Which solvable potential comes closest to a shifted logarithmic potential?

In the continuum in three dimensions, H = −∇² + V(r) (ħ = 1, mass ½), with V(r) = 0.5 ln(1 + r). With n radial nodes, bound the levels (n = 0, ℓ = 1), (n = 0, ℓ = 2), (n = 1, ℓ = 1) and (n = 2, ℓ = 0) by pointwise comparison with solvable potentials. Errors, in brackets, are relative to the kinetic energy.

Bounds are rounded outwards (lower ones down, upper ones up). Errors and the gap come from the printed numbers.

Let U be V plus the centrifugal term. If U − W ≥ c everywhere, min–max puts each level above c plus W's level, and U − W ≤ c puts it below. Each c is proved in interval arithmetic, for rounded parameters. Only some of the forms tried are listed. On each side the last is the best, leaving aside any that barely improves on a simpler one. Errors are measured from the middle of the node count's interval.

For n = 0, ℓ = 1, U = 0.5 ln(1 + r) + 2/r², and a validated node count gives 1.09741 < E < 1.09742, with a kinetic energy near 0.206.
- The Coulomb form, W = s(s − 1)/r² − b/r, has the level −b²/(2n + 2s)². With s = 2 and b = 1.81: W = 2/r² − 1.81/r and U − W ≥ 1.2545, tightest at r ≈ 4.4. Adding −(1.81/4)² ≈ −0.2048 gives E ≥ 1.049 (24%).
- The Pöschl–Teller form, W = α²s(s − 1)/sinh²(αr) − α²b(b + 1) sech²(αr), has the level −α²(b − s − 2n)² if b > s + 2n. With α = 0.16, s = 1.75 and b = 4.46: W = 0.0336/sinh²(0.16r) − 0.62340096 sech²(0.16r) and U − W ≥ 1.27903, tightest at r ≈ 2.8 and 6.6. Adding −(0.16·2.71)² ≈ −0.18801 gives E ≥ 1.0910 (3.1%).
- From below, the search found no gain from moving s away from 2 in the Coulomb form.
- The oscillator form, W = s(s − 1)/r² + b²r², has the level b(4n + 2s + 1). With s = 2 and b = 0.0851: W = 2/r² + 0.00724201r² and U − W ≤ 0.717, tightest at r ≈ 5.4. Adding 0.0851·5 ≈ 0.4255 gives E ≤ 1.143 (22%).
- The trigonometric Rosen–Morse form, W = s(s − 1)α²/sin²(αr) − bα cot(αr), has the level −b²/(2n + 2s)² + α²(n + s)² inside a wall at π/α. With α = 0.16, s = 2.55 and b = 2.24: W = 0.101184/sin²(0.16r) − 0.3584 cot(0.16r) and U − W ≤ 1.1293, tightest at r ≈ 3.0 and 6.8. Adding 0.408² − (2.24/5.1)² ≈ −0.02645 gives E ≤ 1.1029 (2.7%).
- From above, the search found no gain from moving s away from 2 in the oscillator form.
The gap is 5.8%. This is how far the two best curves lie from U:
r | 1.9 | 3.3 | 5 | 7.3 | 9.9
probability inside r | 2% | 16% | 49% | 85% | 98%
Pöschl–Teller, below | 0.0239 | 0.0015 | 0.0028 | 0.0012 | 0.0262
trigonometric Rosen–Morse, above | 0.0298 | 0.0005 | 0.0020 | 0.0005 | 0.0204

For n = 0, ℓ = 2, U = 0.5 ln(1 + r) + 6/r², and a validated node count gives 1.25322 < E < 1.25323, with a kinetic energy near 0.217.
- Coulomb, with s = 3 and b = 2.8: W = 6/r² − 2.8/r and U − W ≥ 1.4382, tightest at r ≈ 6.5. Adding −(2.8/6)² ≈ −0.2178 gives E ≥ 1.220 (15%).
- Pöschl–Teller, with α = 0.11, s = 2.6 and b = 6.73: W = 0.050336/sinh²(0.11r) − 0.62947709 sech²(0.11r) and U − W ≥ 1.45632, tightest at r ≈ 4.5 and 9.2. Adding −(0.11·4.13)² ≈ −0.20639 gives E ≥ 1.2499 (1.5%).
- Oscillator, with s = 3 and b = 0.063: W = 6/r² + 0.003969r² and U − W ≤ 0.8468, tightest at r ≈ 7.4. Adding 0.063·7 ≈ 0.4410 gives E ≤ 1.288 (16%).
- Trigonometric Rosen–Morse, with α = 0.11, s = 3.74 and b = 3.41: W = 0.12399596/sin²(0.11r) − 0.3751 cot(0.11r) and U − W ≤ 1.29416, tightest at r ≈ 4.6 and 9.1. Adding 0.4114² − (3.41/7.48)² ≈ −0.03858 gives E ≤ 1.2556 (1.1%).

For n = 1, ℓ = 1, U = 0.5 ln(1 + r) + 2/r², and a validated node count gives 1.31969 < E < 1.31970, with a kinetic energy near 0.219.
- Coulomb, with s = 2 and b = 2.8: W = 2/r² − 2.8/r and U − W ≥ 1.4382, tightest at r ≈ 6.5. Adding −(2.8/6)² ≈ −0.2178 gives E ≥ 1.220 (46%).
- Pöschl–Teller, with α = 0.12, s = 1.71 and b = 6.7: W = 0.01748304/sinh²(0.12r) − 0.742896 sech²(0.12r) and U − W ≥ 1.4374, tightest at r ≈ 2.6 and 11. Adding −(0.12·2.99)² ≈ −0.1287 gives E ≥ 1.308 (5.3%).
- Oscillator, with s = 2 and b = 0.0507: W = 2/r² + 0.00257049r² and U − W ≤ 0.9438, tightest at r ≈ 9.4. Adding 0.0507·9 ≈ 0.4563 gives E ≤ 1.401 (37%).
- Trigonometric Rosen–Morse, with α = 0.12, s = 2.71 and b = 2.81: W = 0.06673104/sin²(0.12r) − 0.3372 cot(0.12r) and U − W ≤ 1.2743, tightest at r ≈ 2.8 and 11. Adding 0.4452² − (2.81/7.42)² ≈ 0.05478 gives E ≤ 1.3291 (4.3%).

For n = 2, ℓ = 0, U = 0.5 ln(1 + r), and a validated node count gives 1.3870 < E < 1.3871, with a kinetic energy near 0.221.
- Pöschl–Teller, with α = 0.13, s = 0.81 and b = 7.06: W = −0.00260091/sinh²(0.13r) − 0.96167084 sech²(0.13r) and U − W ≥ 1.4386, tightest at r ≈ 1.2 and 12. Adding −(0.13·2.25)² ≈ −0.0856 gives E ≥ 1.353 (15%).
- Oscillator, with s = 1 and b = 0.0419: W = 0.00175561r² and U − W ≤ 1.0307, tightest at r ≈ 11. Adding 0.0419·11 ≈ 0.4609 gives E ≤ 1.492 (47%).
- Trigonometric Rosen–Morse, with α = 0.12, s = 1.92 and b = 2.44: W = 0.02543616/sin²(0.12r) − 0.2928 cot(0.12r) and U − W ≤ 1.2974, tightest at r ≈ 1.9 and 13. Adding 0.4704² − (2.44/7.84)² ≈ 0.1244 gives E ≤ 1.422 (16%).

By these comparisons, the step from (n = 0, ℓ = 2) up to (n = 1, ℓ = 1) is between 0.052 and 0.080, which proves their order.